Cutting a C₂₀H₁₄ hydrocarbon with four hexagons into fragments: lower bounds in the Hubbard model

The molecule is C₂₀H₁₄, with the SMILES C=CC=C1C2=CC=CC=C2C2=CC=CC3=C2C1=CC=C3. Its 20 carbons, numbered in that order, have one π orbital each, and the 23 bonds are 1–2–…–20, 4–17, 5–10, 11–16 and 15–20. The Hamiltonian is H = −t Σ hᵢⱼ + U Σ nᵢ↑nᵢ↓, where hᵢⱼ = Σσ (c†ᵢσ cⱼσ + h.c.) hops along a bond. Here t = 1 and U = 6, so energies are in units of t.

We bound E₀, the lowest energy of this finite lattice model with 20 π electrons, using interacting pieces of at most six atoms.

Bounds are rounded outwards (lower ones down, upper ones up, after a tiny safety margin that can shift even round values). Gaps and percentages come from the printed numbers.

From above, the best determinant found, which breaks spin symmetry with |n↑ − n↓| up to 0.94, gives −7.380 and a matrix-product state of bond dimension 300 gives E₀ ≤ −9.383, with a hopping energy of −17.4. For a lower bound, put xᵢ = nᵢ − 1 and qᵢ = xᵢ²/2. Since Σxᵢ = 0, the on-site terms equal 6Σqᵢ. If H is cut into pieces, E₀ is at least the sum of their lowest eigenvalues, each taken over all electron numbers N and spins S (Anderson's bound).

Start with the bonds. Each term is shared equally among those of the 23 pieces that contain it. Like pieces share a row.

piece | how many | N, S | energy ≥
−h₁₂ + 6q₁ + 3q₂ | 1 | 2, 0 | −0.7604
−h₂₃ + 3(q₂ + q₃) | 8 | 2, 0 | −1.0001
−h₃₄ + 3q₃ + 2q₄ | 7 | 2, 0 | −1.1085
−h₄₅ + 2(q₄ + q₅) | 7 | 2, 0 | −1.2361

So E₀ ≥ −0.7604 − 8×1.0001 − 7×1.1085 − 7×1.2361 = −25.1734. The pieces' ground states disagree: ⟨q₂⟩ is 0.063 in {1, 2} but 0.100 in {2, 3} (the trial state has 0.059). Moving a little of a term to the piece where it contributes the higher energy raises the sum.

The next table tunes the shares, then adds a free-electron piece that spans the whole graph (its minimum is −Σ|one-electron levels|), and then lets overlapping pieces trade terms Sᵢ·Sⱼ, xᵢxⱼ and longer hops that cancel in the sum. A piece that lies inside a larger one is dropped. A linking piece is a bond that those rings miss, with its neighbours if that makes at most six.

pieces | how many | atoms in each | equal | tuned | free piece | trades | gap/hopping energy | seconds
bonds | 23 | 2 | −25.18 | −24.92 | −20.55 | −20.55 | 64% | 6.4
stars (an atom and its neighbours) | 19 | 3–4 | −14.43 | −11.90 | −11.90 | −11.74 | 14% | 6.8
connected triples | 33 | 3 | −15.94 | −13.97 | −13.97 | −13.90 | 26% | 16
hexagons with linking pieces | 6 | 4–6 | −12.48 | −11.80 | −11.80 | −11.69 | 13% | 19
connected sets of four | 57 | 4 | −15.84 | −11.42 | −11.42 | −11.11 | 9.9% | 150
bonds with all their neighbours | 22 | 4–6 | −13.89 | −10.98 | −10.98 | −10.67 | 7.4% | 110

For the bonds with all their neighbours, the three steps remove 65%, 0% and 7% of the equal shares' gap. The connected sets of four end above the hexagons with linking pieces, although the latter have up to six atoms.

Here is a whole certificate on the hexagons with linking pieces, with the shares from the column “tuned” rounded. A piece's slack is its mean in the trial state less its bound.

piece | copies | N, S | energy ≥ | slack
−h₁₂ − 0.8h₂₃ − 0.1h₃₄ + 6q₁ + 6.1q₂ + 2.2q₃ − 0.1q₄ | 1 | 3, 1/2 or 5, 1/2 | −0.925 | 0.069
−0.2h₂₃ − 0.9(h₃₄ + h₄₅) − 0.8h₄,₁₇ − 0.1q₂ + 3.8q₃ + 6.3q₄ + 1.4q₅ + 0.7q₁₇ | 1 | 5, 1/2 | −1.430 | 0.401
−0.1h₄₅ − 0.2h₄,₁₇ − 0.4(h₅,₁₀ + h₁₆,₁₇) − h₁₀,₁₁ − 0.7h₁₁,₁₆ − 0.2q₄ + q₅ + 3.6q₁₀ + 4.1q₁₁ + 2.4q₁₆ + 1.6q₁₇ | 1 | 6, 0 | −1.624 | 0.819
−(h₅₆ + h₆₇ + h₇₈ + h₈₉ + h₉,₁₀) − 0.6h₅,₁₀ + 3.6q₅ + 6(q₆ + q₇ + q₈ + q₉) + 2.4q₁₀ | 1 | 6, 0 | −2.794 | 0.312
−(h₁₁,₁₂ + h₁₂,₁₃ + h₁₃,₁₄ + h₁₄,₁₅) − 0.3h₁₁,₁₆ − 0.4h₁₅,₁₆ + 1.9q₁₁ + 6(q₁₂ + q₁₃ + q₁₄) + 2.9q₁₅ + 0.8q₁₆ | 1 | 6, 0 | −2.486 | 0.391
−0.6(h₁₅,₁₆ + h₁₆,₁₇) − (h₁₅,₂₀ + h₁₇,₁₈ + h₁₈,₁₉ + h₁₉,₂₀) + 3.1q₁₅ + 2.8q₁₆ + 3.7q₁₇ + 6(q₁₈ + q₁₉ + q₂₀) | 1 | 6, 0 | −2.577 | 0.460

So E₀ ≥ −0.925 − 1.430 − 1.624 − 2.794 − 2.486 − 2.577 = −11.836. The slacks add up to 2.452, which is this certificate's gap up to rounding, and 33% of that lies in the piece on {4, 5, 10, 11, 16, 17}. The best entry in the table of all the cuts gives −10.67 ≤ E₀ ≤ −9.383.